Casimir bounds for a Heisenberg magnet on an infinite decorated chain of four sites per cell

Site i has spin sᵢ and spin vector Sᵢ (ħ = 1). H is the sum of h over all shifts of the site numbers by multiples of 4. Enclose the ground-state energy per cell, e₀, for
  (a) h = 5S₁·S₃ + S₁·S₄ + 4S₁·S₆ + S₂·S₄ + 4S₃·S₄ + S₄·S₆ + 4S₄·S₇, with all spins 1/2
  (b) h = S₁·S₃ + 2S₁·S₄ + 2S₁·S₆ + S₂·S₄ + S₃·S₄ + 2S₄·S₆ + 2S₄·S₇, with all spins 1/2
  (c) h = S₁·S₃ + 2S₁·S₄ + S₁·S₆ + S₂·S₄ + 2S₃·S₄ + 2S₄·S₆ + S₄·S₇, with all spins 1/2

(a) Giving each term its own lowest eigenvalue, e₀ ≥ −15. Larger blocks can do better, and the addition of angular momenta solves some of them. Translates of a term count as the same term.

If the spins of two groups of sites add up to p ≥ q, the scalar product of their spin vectors is at least −q(p + 1). Allowing stars (a site with some of its neighbours), write h as the sum of the left sides in
  2S₁·S₆ ≥ −2·(1/2)·(3/2) = −3/2
  2S₁·(S₃ + S₆) ≥ −2·(1/2)·2 = −2
  3S₇·(S₄ + S₅ + S₈) ≥ −3·(1/2)·(5/2) = −15/4
  S₄·(S₁ + S₂ + S₃ + S₆ + S₇) ≥ −(1/2)·(7/2) = −7/4
The shared terms add up: 2 + 2 = 4 for S₁·S₆; 2 + 3 = 5 for S₁·S₃; 3 + 1 = 4 for S₄·S₇, S₃·S₄. So e₀ ≥ −9.

Over all pairs of a group with total spin S, Σ Sᵢ·Sⱼ = [S(S+1) − Σ sᵢ(sᵢ+1)]/2. Allowing fully connected groups, write h as the sum of the left sides in
  S₁·S₆ ≥ −(1/2)·(3/2) = −3/4
  2S₁·(S₃ + S₆) ≥ −2
  3S₇·(S₄ + S₅ + S₈) ≥ −15/4
  S₄·(S₂ + S₃ + S₇) ≥ −(1/2)·(5/2) = −5/4
  S₁·S₄ + S₁·S₆ + S₄·S₆ ≥ (3/4 − 3·(3/4))/2 = −3/4
Here 1 + 2 + 1 = 4 for S₁·S₆; 2 + 3 = 5 for S₁·S₃; 3 + 1 = 4 for S₄·S₇, S₃·S₄. So e₀ ≥ −17/2 = −8.5. Allowing bipartite blocks (two groups with every bond between them) gains nothing.

For an upper bound, take the state, repeated every four sites, with
  S₁ + S₄ (spin 1) and S₃ + S₆ (spin 1) coupled to spin 0, with scalar product −2
In a group of sites at its largest spin p, Sᵢ acts as sᵢ/p times the group's spin, and an inner bond gives sᵢsⱼ. A bond between separate factors of the state gives ⟨Sᵢᶻ⟩⟨Sⱼᶻ⟩. This gives ⟨h⟩ = 5·(−1/2) + 1/4 + 4·(−1/2) + 4·(−1/2) − 1/2 = −27/4 = −6.75.

Hence −8.5 ≤ e₀ ≤ −6.75, a gap of 26% of the trial energy's depth below the spectrum's mean (at 0). A ring of 12 sites gives −7.672 (uncertified).

(b) Term by term, e₀ ≥ −33/4.

Allowing stars, write h as the sum of the left sides in
  S₁·S₆ ≥ −3/4
  S₁·(S₃ + S₄ + S₆) ≥ −5/4
  S₄·(S₆ + S₇) ≥ −(1/2)·2 = −1
  S₄·(S₁ + S₂ + S₃ + S₆ + S₇) ≥ −7/4
Here 1 + 1 = 2 for S₁·S₆, S₁·S₄, S₄·S₆, S₄·S₇. So e₀ ≥ −19/4 = −4.75.

Allowing fully connected groups, write h as the sum of the left sides in
  S₇·(S₄ + S₅ + S₈) ≥ −5/4
  S₄·(S₂ + S₇) ≥ −1
  2[S₁·S₄ + S₁·S₆ + S₄·S₆] ≥ 2(3/4 − 3·(3/4))/2 = −3/2
Here 1 + 1 = 2 for S₄·S₇. So e₀ ≥ −15/4 = −3.75. Allowing bipartite blocks gains nothing.

For an upper bound, take the state, repeated every four sites, with
  the singlets S₁·S₆ = S₄·S₇ = −3/4
This gives ⟨h⟩ = 2·(−3/4) + 2·(−3/4) = −3.

Hence −3.75 ≤ e₀ ≤ −3, a gap of 25% of the trial energy's depth below the spectrum's mean (at 0). A ring of 12 sites gives −3.243.

(c) Term by term, e₀ ≥ −15/2.

Allowing stars, write h as the sum of the left sides in
  (1/2)S₁·(S₃ + S₄ + S₆) ≥ −(1/2)·(1/2)·(5/2) = −5/8
  (1/2)S₆·(S₁ + S₄) ≥ −(1/2)·(1/2)·2 = −1/2
  (1/2)S₃·(S₁ + S₄) ≥ −1/2
  (1/2)S₄·(S₁ + S₃ + S₆) ≥ −5/8
  S₄·(S₁ + S₂ + S₃ + S₆ + S₇) ≥ −7/4
Here 1/2 + 1/2 = 1 for S₁·S₃, S₁·S₆; 1/2 + 1/2 + 1 = 2 for S₁·S₄, S₄·S₆, S₃·S₄. So e₀ ≥ −4.

Allowing fully connected groups, write h as the sum of the left sides in
  S₄·(S₂ + S₃ + S₆ + S₇) ≥ −(1/2)·3 = −3/2
  S₁·S₃ + S₁·S₄ + S₃·S₄ ≥ (3/4 − 3·(3/4))/2 = −3/4
  S₁·S₄ + S₁·S₆ + S₄·S₆ ≥ −3/4
Here 1 + 1 = 2 for S₃·S₄, S₄·S₆, S₁·S₄. So e₀ ≥ −3. Allowing bipartite blocks gains nothing.

For an upper bound, take the state, repeated every four sites, with
  S₃ + S₆ (spin 1) and S₁ + S₄ (spin 1) coupled to spin 0, with scalar product −2
This gives ⟨h⟩ = −1/2 + 2·(1/4) − 1/2 + 2·(−1/2) + 2·(−1/2) = −5/2 = −2.5.

Hence −3 ≤ e₀ ≤ −2.5, a gap of 20% of the trial energy's depth below the spectrum's mean (at 0). A ring of 12 sites gives −2.684.